Branching on symmetry in a 2-RDM bound: 8 electrons in 6 orbitals of the guanidinium ion with its N1–C–N4–H9 dihedral at 70°

The guanidinium ion (CH₆N₃⁺, SMILES NC(N)=[NH2+], with its heavy atoms numbered from the left), turned about its C–N4 bond so that the dihedral N1–C–N4–H9 is 70° (from 0°). Bond lengths in Å: N1–C, C–N3, C–N4 1.33. We keep 8 electrons in 6 delocalized RHF/6-31G orbitals, named by their main parts, and freeze the other 24. Filled in the mean field: 1 = σ(C–N4), 2 = π(N1–C) + π(C–N3) + p(N4), 3 = p(N4), 4 = π(N1–C) − π(C–N3). Empty: 5 = π*(N1–C–N3), 6 = σ*(C–N4).

H = Σ h_pq E_pq + ½ Σ (pq|rs)(E_pq E_rs − δ_qr E_ps), where E_pq = a_p†a_q + b_p†b_q, and a and b annihilate up and down electrons. Our bounds are for this finite model, defined by these rounded integrals, with h_pq = h_qp, (pq|rs) = (qp|rs) = (rs|pq) and all others zero. Repulsion integrals under 2 were replaced by their mean field. All energies are in millihartree.
h11 = −4327, h22 = −3080, h33 = −3267, h44 = −2724, h55 = −2959, h66 = −3059, h16 = 67, h23 = −120, h25 = 289, h35 = −83
(11|11) = 797, (11|22) = 362, (11|33) = 541, (11|44) = 277, (11|55) = 465, (11|66) = 723, (22|22) = 402, (22|33) = 285, (22|44) = 396, (22|55) = 427, (22|66) = 371, (33|33) = 590, (33|44) = 236, (33|55) = 326, (33|66) = 527, (44|44) = 439, (44|55) = 380, (44|66) = 288, (55|55) = 514, (55|66) = 478, (66|66) = 711
(12|12) = 13, (13|13) = 48, (15|15) = 25, (16|16) = 170, (23|23) = 30, (24|24) = 148, (25|25) = 90, (26|26) = 11, (34|34) = 15, (35|35) = 16, (36|36) = 27, (45|45) = 80, (56|56) = 32
(11|16) = −36, (11|23) = 62, (11|25) = −101, (11|35) = 37, (22|16) = 52, (22|23) = −26, (22|25) = −13, (22|35) = −16, (33|16) = −117, (33|23) = 81, (33|25) = −34, (33|35) = 54, (44|16) = 39, (44|23) = −46, (44|25) = 51, (44|35) = −32, (55|16) = 84, (55|23) = −14, (55|25) = −74, (55|35) = −7, (66|16) = −27, (66|23) = 55, (66|25) = −101, (66|35) = 37
(12|13) = 14, (12|15) = −14, (12|24) = −3, (12|26) = 8, (12|36) = −8, (12|56) = −18, (13|24) = −14, (13|26) = −5, (13|34) = 3, (13|36) = −29, (13|45) = −6, (13|56) = −9, (15|26) = −15, (15|36) = −3, (15|56) = 25, (16|23) = −36, (16|25) = −38, (16|35) = −25, (23|25) = −18, (23|35) = 19, (24|34) = −46, (24|45) = 104, (25|35) = −15, (26|36) = 6, (26|56) = −16, (34|45) = −33, (36|56) = 5

We want a narrow window on the energy E of the lowest singlet. Does symmetry help more than further positivity conditions? The variational 2-RDM (two-electron reduced density matrix) lower bound, or bootstrap, is a semidefinite program. Its unknowns are the one- and two-body moments (expectation values), and it minimizes ⟨H⟩ under conditions that the true state meets. The moments that it finds, the minimizer, need not be those of any state. They can be taken real, and averaged over spin rotations and the changes of orbitals' signs that leave H unchanged. We start with the sum rules ⟨N⟩ = 8, ⟨E_pq N⟩ = 8⟨E_pq⟩ and ⟨S²⟩ = 0, and with ⟨O†O⟩ ≥ 0 for every O that removes two electrons (the P condition), adds two (Q) or moves one (G). Our plan from the start is to branch on a symmetry. In the first step we compare that with some cheap conditions, and then we set a target for the gap. At each later step we try further conditions, going on to larger ones, up to a limit, if none gains much. We shortlist them by their results, and from that list keep the cheapest that meets the target, or else the cheapest that gains at least half as much as the best.

For orbital 1, say, α1 = a1†a1, β1 = b1†b1, α1′ = 1 − α1, n1 = E11, m1 = 2 − n1, S1 is its spin, and z1, s1 and d1 project on zero, single and double occupation. A configuration lists the number of electrons in each orbital. The upper bound comes from a trial state, here the lowest singlet eigenvector, at −16717.314. Its main configurations, with their weights rounded down, are 222200 97.9%, 222020 0.60%, 202220 0.58%, 022202 0.42%, 212210 0.11%, 112211 0.11%. Numbers are computed in floating point unless they are called proved. Proved bounds are rounded outwards. Unproved energies and gains can be off by 1 in their last digit, as we round them so that they add up. Working uses the printed numbers, an expectation value given without working uses the unrounded moments, and a 0 may be a small number rounded.

Step 1. P, Q and G give −16718.438, which leaves a gap of 1.124. We show a few of the moments, rounded, in units of 10⁻⁴. We mostly pick ones that differ a lot from the trial state's, or that a test below depends on.
moment | meaning | trial state | minimizer
z1 | σ(C–N4) empty | 44 | 50
m1m2 | holes in σ(C–N4) times holes in orbital 2 | 13 | 38
m1n5 | holes in σ(C–N4) times electrons in π*(N1–C–N3) | 27 | 57
n5n6 | electrons in π*(N1–C–N3) times electrons in σ*(C–N4) | 22 | 57
S1·S2 | spin correlation of σ(C–N4) and orbital 2 | −7 | −5
E52² | a pair from orbital 2 to π*(N1–C–N3) | −1528 | −1580
E61² | a pair from σ(C–N4) to σ*(C–N4) | −1307 | −1354
Against the trial state, the minimizer changes the terms of H that move no electrons by +1.24. Among the others, it saves most on moving a pair from σ(C–N4) to σ*(C–N4) (−0.80), then a pair from orbital 2 to π*(N1–C–N3) (−0.47), then a pair from σ(C–N4) to π*(N1–C–N3) (−0.43).
With K = n5 + n6 electrons excited, ⟨K(K − 1)⟩/⟨K⟩ would be 1 for double excitations alone. It is 0.98 in the trial state and 1.18 in the minimizer, whose excitations come in larger bunches.

To find the numbered tests, we scan thousands of simple inequalities at the minimizer, and pick a few that it breaks, favouring short ones with a large estimated gain.

(1) W = 2 S1·S6 + S1·S2 vanishes unless σ(C–N4) has an unpaired electron. If only orbital 6 has one too, W ≥ −3/2, and if only 2 has, W ≥ −¾. If both have, W is ¾ in the quartet and −¾ ± ½√3 in the doublets. So, rounding down, W ≥ −(13/8) s1.
⟨(13/8) s1 + 2 S1·S6 + S1·S2⟩ = (13/8)(11) + 2(−9) + (−5) ≈ −5.1, which is impossible. The trial state gives 3.6.

Erdahl's T1 condition is ⟨O†O + OO†⟩ ≥ 0 for any sum O of products of three annihilators. The three-body terms cancel. T2 is like T1, but for products of a creator followed by two annihilators. T2′ extends T2 by letting each of its two squares add its own single annihilators, on any of the same orbitals, to O. Braces limit O to some orbitals. Three sets in braces give the orbitals for each of O's three factors. Doublet or quartet limits O to that spin. We can ask that a few orbitals have a positive reduced density matrix, with only the electron numbers and spins that the other orbitals can complete. Its higher moments are new unknowns, shared with any other condition on those orbitals.
A condition's cost is its number of Lagrange multipliers: one for an equation or inequality, and r(r + 1)/2 for each spin block with r rows, which makes 2034 for P, Q and G. Its least eigenvalue is that of its matrix at the current minimizer, in the moments' units, with a row for each distinct product of operators. Its gain is the rise in the bound when we add it and solve again. A density matrix has a row for each allowed state. Higher moments are chosen to make the least eigenvalue as large as possible, even where kept conditions share them.
To search for good orbitals for a type of condition, we estimate the gains of many choices, solve with up to three of the most promising, and list the best. Other candidates may just take the orbitals of a numbered test. In all we solve with 9 conditions, and list 5.
condition | cost | least eigenvalue | gain
T1 on {6}{1,6}{2,3,5} | 51 | −6.4 | 0.124
quartet T2 on {1,2}†{1,5,6}{2,5,6} | 78 | −7.5 | 0.497
T2′ on {1,5} | 81 | −1.7 | 0.002
density matrix of {1,2,6} | 91 | −0.71 | 0.401
T2 on {1,2}†{1,2}{5,6} | 172 | −7.1 | 0.501

Now consider symmetry. Every term of H changes the number of electrons in {1,4,6} by an even amount, so an eigenstate can be taken to have a definite parity there, which is that of the number of singly occupied orbitals.
{1,4,6} is even in the trial state, which requires four inequalities. The minimizer does worst on s1 + s4 − s6 ≥ 0, with ⟨s1 + s4 − s6⟩ = 11 + 0 − 16 = −5, which shows that it mixes in the other parity.

We can add the density matrix of such a set with both parities, or branch: solve once with only its even states and once with only its odd ones, and take the lower of the two bounds.
orbitals | both parities | even | odd | gain
{1,4,6} | −16718.252 | −16718.158 | −16344.043 | 0.280
As planned, we branch on {1,4,6}, which gains less than the best of the conditions above, even though we put a low cap on their cost. The density matrix with both parities already gives 0.186 of that gain. Adding all of T1 instead would gain 0.810 at a cost of 2695. The odd branch is already above the trial state, so only the even one needs more work, and its gap is 0.844. We set a target of 0.1. From now on, a density matrix keeps only the states that can occur in that branch.

Step 2.
moment | meaning | trial state | minimizer
d6 | σ*(C–N4) doubly occupied | 46 | 52
z1 | σ(C–N4) empty | 44 | 49
m1n5 | holes in σ(C–N4) times electrons in π*(N1–C–N3) | 27 | 54
n5n6 | electrons in π*(N1–C–N3) times electrons in σ*(C–N4) | 22 | 51
E61² | a pair from σ(C–N4) to σ*(C–N4) | −1307 | −1342
⟨K(K − 1)⟩/⟨K⟩ is 1.16, against 0.98 in the trial state.

(2) An odd number of electrons in orbital 2 leaves a net spin. With Y = m2 − 1 and T = 2 S1 + S2 + 2 S6, Y + 2Tz is odd, so its square is at least 1, and averaging over rotations gives 3Y² + 4T² ≥ 3.
⟨Y²⟩ = ⟨1 − m2 + 2 z2⟩ = 10000 − 154 + 2(64) = 9974
⟨T²⟩ = ⟨3 s1 + ¾ s2 + 3 s6 + 4 S1·S2 + 8 S1·S6 + 4 S2·S6⟩ = 3(13) + ¾(26) + 3(13) + 4(−6) + 8(−9) + 4(3) = 13.5
⟨3Y² + 4T² − 3⟩ = 3(9974) + 4(13.5) − 30000 = −24, which is impossible. The trial state gives 65. Mixing in 24/89 ≈ 27% of the trial state would repair it, so alone it can close at most that much of the gap.

(3) This tests the amplitude for moving two electrons from σ(C–N4) and π*(N1–C–N3) to orbital 2 and σ*(C–N4) with the T1 operators u = a1b5a6, v = a1a5b6 and w = a2a6b6, writing (u,v) for ⟨u†v + vu†⟩.
(u,u) = ⟨α1β5α6 + α1′β5′α6′⟩ = ⟨½ m1 − ¼ m1n5 − ¼ m1n6 + ¼ n5n6 − ⅓ S1·S5 + ⅓ S1·S6 − ⅓ S5·S6⟩ = ½(111) − ¼(54) − ¼(204) + ¼(51) − ⅓(4) + ⅓(−9) − ⅓(−4) = 0.75
(v,v) = ⟨α1α5β6 + α1′α5′β6′⟩ = ⟨½ m1 − ¼ m1n5 − ¼ m1n6 + ¼ n5n6 + ⅓ S1·S5 − ⅓ S1·S6 − ⅓ S5·S6⟩ = ½(111) − ¼(54) − ¼(204) + ¼(51) + ⅓(4) − ⅓(−9) − ⅓(−4) ≈ 9.4
(w,w) = ⟨α2α6β6 + α2′α6′β6′⟩ = ⟨½ m2 + d6 − ½ m2n6⟩ = ½(154) + 52 − ½(37) = 110.5
(u,v) = ⟨−a5†b6†b5a6⟩ = ⟨⅔ S5·S6⟩ = ⅔(−4) ≈ −2.7
(u,w) = ⟨−a2†b6†b5a1⟩ = ⟨−⅓ E21E65 − ⅙ E61E25⟩ = −⅓(106) − ⅙(−74) = −23
(v,w) = ⟨a2†a6†a5a1⟩ = ⟨⅙ E21E65 − ⅙ E61E25⟩ = ⅙(106) − ⅙(−74) = 30
For O = 3u − v + w, (O,O) = 9(0.75) + 9.4 + 110.5 − 6(−2.7) + 6(−23) − 2(30) ≈ −55, which is impossible. The trial state gives 32. So alone it can close at most 55/87 ≈ 63% of the gap.

We solve with 10 conditions, and list 8.
condition | cost | least eigenvalue | gain
(2) alone | 1 | – | 0.010
(3) alone | 1 | – | 0.082
T2 on {1,2}†{1}{5,6} | 46 | −4.8 | 0.308
density matrix of {1,2,6} | 80 | −0.30 | 0.157
T1 on {1,6}{1,6}{2,3,5,6} | 111 | −7.8 | 0.236
T2 on {1,2}†{1,2}{5,6} | 172 | −6.1 | 0.410
quartet T1 | 210 | 0 | 0.000
T1 on {1,2,5,6} | 220 | −7.5 | 0.139
We keep T2 on {1,2}†{1}{5,6}, and the gap falls to 0.536.

Step 3.
moment | meaning | trial state | minimizer
m1m2 | holes in σ(C–N4) times holes in orbital 2 | 13 | 30
m1n6 | holes in σ(C–N4) times electrons in σ*(C–N4) | 192 | 200
n5n6 | electrons in π*(N1–C–N3) times electrons in σ*(C–N4) | 22 | 52
E31² | a pair from σ(C–N4) to p(N4) | 22 | 27
E51E62 | electrons from σ(C–N4) to π*(N1–C–N3) and from orbital 2 to σ*(C–N4) | 58 | 159

(4) This tests the amplitude for moving a pair from σ(C–N4) to p(N4) with the T1 operators u = a1b1a6, v = a3b3a6 and w = a2b2a6.
(u,u) = ⟨α1β1α6 + α1′β1′α6′⟩ = ⟨½ n6 + z1 − ½ m1n6⟩ = ½(114) + 45 − ½(200) = 2
(v,v) = ⟨α3β3α6 + α3′β3′α6′⟩ = ⟨½ n6 + z3 − ½ m3n6⟩ = ½(114) + 6 − ½(23) = 51.5
(w,w) = ⟨α2β2α6 + α2′β2′α6′⟩ = ⟨½ n6 + z2 − ½ m2n6⟩ = ½(114) + 62 − ½(31) = 103.5
(u,v) = ⟨a3†b3†b1a1⟩ = ⟨½ E31²⟩ = ½(27) = 13.5
(u,w) = ⟨a2†b2†b1a1⟩ = ⟨½ E21²⟩ = ½(31) = 15.5
(v,w) = ⟨a3†b3†b2a2⟩ = ⟨½ E32²⟩ = ½(27) = 13.5
For O = 10u − 2v − w, (O,O) = 100(2) + 4(51.5) + 103.5 − 40(13.5) − 20(15.5) + 4(13.5) = −286.5, which is impossible. The trial state gives 73. So alone it can close at most 286.5/359.5 ≈ 80% of the gap.

We solve with 9 conditions, and list 5.
condition | cost | least eigenvalue | gain
(4) alone | 1 | – | 0.106
T1 on {6}{1,2,3}{1,2,3} | 51 | −3.1 | 0.155
T2 on {1,2}†{1,2}{5,6} | 172 | −2.5 | 0.102
quartet T1 | 210 | 0 | 0.000
T1 on {1,2,3,6} | 220 | −3.1 | 0.157
We keep (4) alone, and the gap falls to 0.430.

Step 4. The unit is now 10⁻⁵.
moment | meaning | trial state | minimizer
m1m2 | holes in σ(C–N4) times holes in orbital 2 | 132 | 259
m1n6 | holes in σ(C–N4) times electrons in σ*(C–N4) | 1916 | 1970
n5n6 | electrons in π*(N1–C–N3) times electrons in σ*(C–N4) | 222 | 430
E31² | a pair from σ(C–N4) to p(N4) | 216 | 256
E51E62 | electrons from σ(C–N4) to π*(N1–C–N3) and from orbital 2 to σ*(C–N4) | 584 | 1255
Against the trial state, the minimizer changes the terms of H that move no electrons by +0.71. Among the others, it saves most on moving two electrons from σ(C–N4) and orbital 2 to π*(N1–C–N3) and σ*(C–N4) (−0.32), then a pair from p(N4) to σ*(C–N4) (−0.16), then a pair from orbital 2 to π*(N1–C–N3) (−0.12).

(5) This tests the amplitude for moving a pair from σ(C–N4) to p(N4) with the T1 operators u = a1b1a6, v = a3b3a6, w = a2b2a6 and x = b2a3a6.
(u,u) = ⟨α1β1α6 + α1′β1′α6′⟩ = ⟨½ n6 + z1 − ½ m1n6⟩ = 41
(v,v) = ⟨α3β3α6 + α3′β3′α6′⟩ = ⟨½ n6 + z3 − ½ m3n6⟩ = 512
(w,w) = ⟨α2β2α6 + α2′β2′α6′⟩ = ⟨½ n6 + z2 − ½ m2n6⟩ = 1051
(x,x) = ⟨β2α3α6 + β2′α3′α6′⟩ = ⟨½ n6 + ¼ m2m3 − ¼ m2n6 − ¼ m3n6 − ⅓ S2·S3 − ⅓ S2·S6 + ⅓ S3·S6⟩ = 472
(u,v) = ⟨a3†b3†b1a1⟩ = ⟨½ E31²⟩ = 128
(u,w) = ⟨a2†b2†b1a1⟩ = ⟨½ E21²⟩ = 134
(u,x) = ⟨−a3†b2†b1a1⟩ = ⟨−½ E21E31⟩ = −27
(v,w) = ⟨a3†b3†b2a2⟩ = ⟨½ E32²⟩ = 138
(v,x) = ⟨b3†b2α3′ − b3†b2α6⟩ = ⟨½ m3E32 − ⅓ E32n6 − ⅙ E62E36⟩ = 49
(w,x) = ⟨a3†a2β2′ − a3†a2α6⟩ = ⟨½ E32m2 − ⅙ E32n6 + ⅙ E62E36⟩ = 119
For O = 9u − 2v − w + x, (O,O) = 81(41) + 4(512) + 1051 + 472 − 36(128) − 18(134) + 18(−27) + 4(138) − 4(49) − 2(119) = −496, which is impossible. The trial state gives 544.

We solve with 13 conditions, and list 7.
condition | cost | least eigenvalue | gain
T2 on {5,6}†{6}{1,3} | 46 | −13 | 0.006
T1 on {6}{1,2,3}{1,2,3} | 51 | −9.5 | 0.049
quartet T1 on {1,2,3,4,5} | 55 | 93 | 0.000
doublet T1 on {5,6}{1,2,3}{1,2,3} | 171 | −12 | 0.064
T1 on {1,2,3,6} | 220 | −9.7 | 0.051
quartet T2 on {1,2,3,5}†{1,2,6}{2,3,5,6} | 666 | −61 | 0.285
T1 on {1,5,6}{1,3,5,6}{2,3,5,6} | 685 | −28 | 0.078
We keep quartet T2 on {1,2,3,5}†{1,2,6}{2,3,5,6}, and the gap falls to 0.145.

Step 5. The unit is now 10⁻⁶.
moment | meaning | trial state | minimizer
m1n6 | holes in σ(C–N4) times electrons in σ*(C–N4) | 19157 | 19503
n5n6 | electrons in π*(N1–C–N3) times electrons in σ*(C–N4) | 2216 | 2838
S4·S5 | spin correlation of orbital 4 and π*(N1–C–N3) | 0 | −49
E31² | a pair from σ(C–N4) to p(N4) | 2155 | 2357
E61² | a pair from σ(C–N4) to σ*(C–N4) | −130700 | −131428

(6) This tests the amplitude for moving a pair from σ(C–N4) to p(N4) with the T1 operators u = a1b1a6, v = a3b3a6, w = a2b2a6 and x = b2a3a6.
(u,u) = ⟨α1β1α6 + α1′β1′α6′⟩ = ⟨½ n6 + z1 − ½ m1n6⟩ = 333
(v,v) = ⟨α3β3α6 + α3′β3′α6′⟩ = ⟨½ n6 + z3 − ½ m3n6⟩ = 5088
(w,w) = ⟨α2β2α6 + α2′β2′α6′⟩ = ⟨½ n6 + z2 − ½ m2n6⟩ = 10727
(x,x) = ⟨β2α3α6 + β2′α3′α6′⟩ = ⟨½ n6 + ¼ m2m3 − ¼ m2n6 − ¼ m3n6 − ⅓ S2·S3 − ⅓ S2·S6 + ⅓ S3·S6⟩ = 4892
(u,v) = ⟨a3†b3†b1a1⟩ = ⟨½ E31²⟩ = 1179
(u,w) = ⟨a2†b2†b1a1⟩ = ⟨½ E21²⟩ = 1082
(u,x) = ⟨−a3†b2†b1a1⟩ = ⟨−½ E21E31⟩ = −96
(v,w) = ⟨a3†b3†b2a2⟩ = ⟨½ E32²⟩ = 1103
(v,x) = ⟨b3†b2α3′ − b3†b2α6⟩ = ⟨½ m3E32 − ⅓ E32n6 − ⅙ E62E36⟩ = 500
(w,x) = ⟨a3†a2β2′ − a3†a2α6⟩ = ⟨½ E32m2 − ⅙ E32n6 + ⅙ E62E36⟩ = 1284
For O = 20u − 4v − 2w + x, (O,O) = 400(333) + 16(5088) + 4(10727) + 4892 − 160(1179) − 80(1082) + 40(−96) + 16(1103) − 8(500) − 4(1284) = −8120, which is impossible. The trial state gives 21253.

We solve with 28 conditions, and list 12. From a long list like this one we also drop some at random, but never the best of all.
condition | cost | least eigenvalue | gain
(6) with any coefficients | 10 | −24 | 0.005
doublet T1 on {1,6}{1,6}{2,3} | 36 | −33 | 0.004
T1 on {1,6}{1,6}{2,3} | 39 | −33 | 0.004
T1 on {1,2,3,6} | 220 | −39 | 0.010
density matrix of {1,2,5,6} | 364 | −7.8 | 0.058
T2′ on {1,2,3} | 606 | 113 | 0.000
T2 on {3,5,6}†{1,6}{2,5,6} | 681 | −43 | 0.018
T1 on {1,5,6}{1,3,5,6}{2,3,5,6} | 685 | −65 | 0.022
doublet T1 on {1,3,6}{1,2,5,6}{2,3,5,6} | 741 | −66 | 0.031
quartet T2 on {1,3,5,6}†{1,3,4,5,6}{2,3,4,5,6} | 1830 | −71 | 0.052
all of T1 | 2695 | −96 | 0.037
T2 on {1,2,5,6}†{1,5,6}{2,3,5,6} | 3906 | −93 | 0.043
We keep the density matrix of {1,2,5,6}, and the gap falls to 0.087.

That meets the target. Without branching, the same additions and the density matrix of {1,4,6} with both parities would leave 0.087. For comparison, the even branch would leave 0.279 with all of T1 at a cost of 2695, or 0.006 with all of T2′ at a cost of 30201.

For the conditions that we kept, the Lagrange multipliers write H as a constant plus terms with nonnegative expectation values (a sum-of-squares certificate, too long to print). Rounding them and the trial state, checking in exact arithmetic and rounding the result outwards proves that the odd branch is at least −16344.043, and that −16717.401 ≤ E ≤ −16717.313.
Evaluating the certificate in the trial state shows where the remaining gap is, rounded so as to add up: 0.011 in P, 0.011 in Q, 0.052 in G, 0.001 in the density matrix of {1,4,6}, 0.008 in quartet T2 on {1,2,3,5}†{1,2,6}{2,3,5,6} and 0.004 in the density matrix of {1,2,5,6}. The other conditions have under 0.001 each.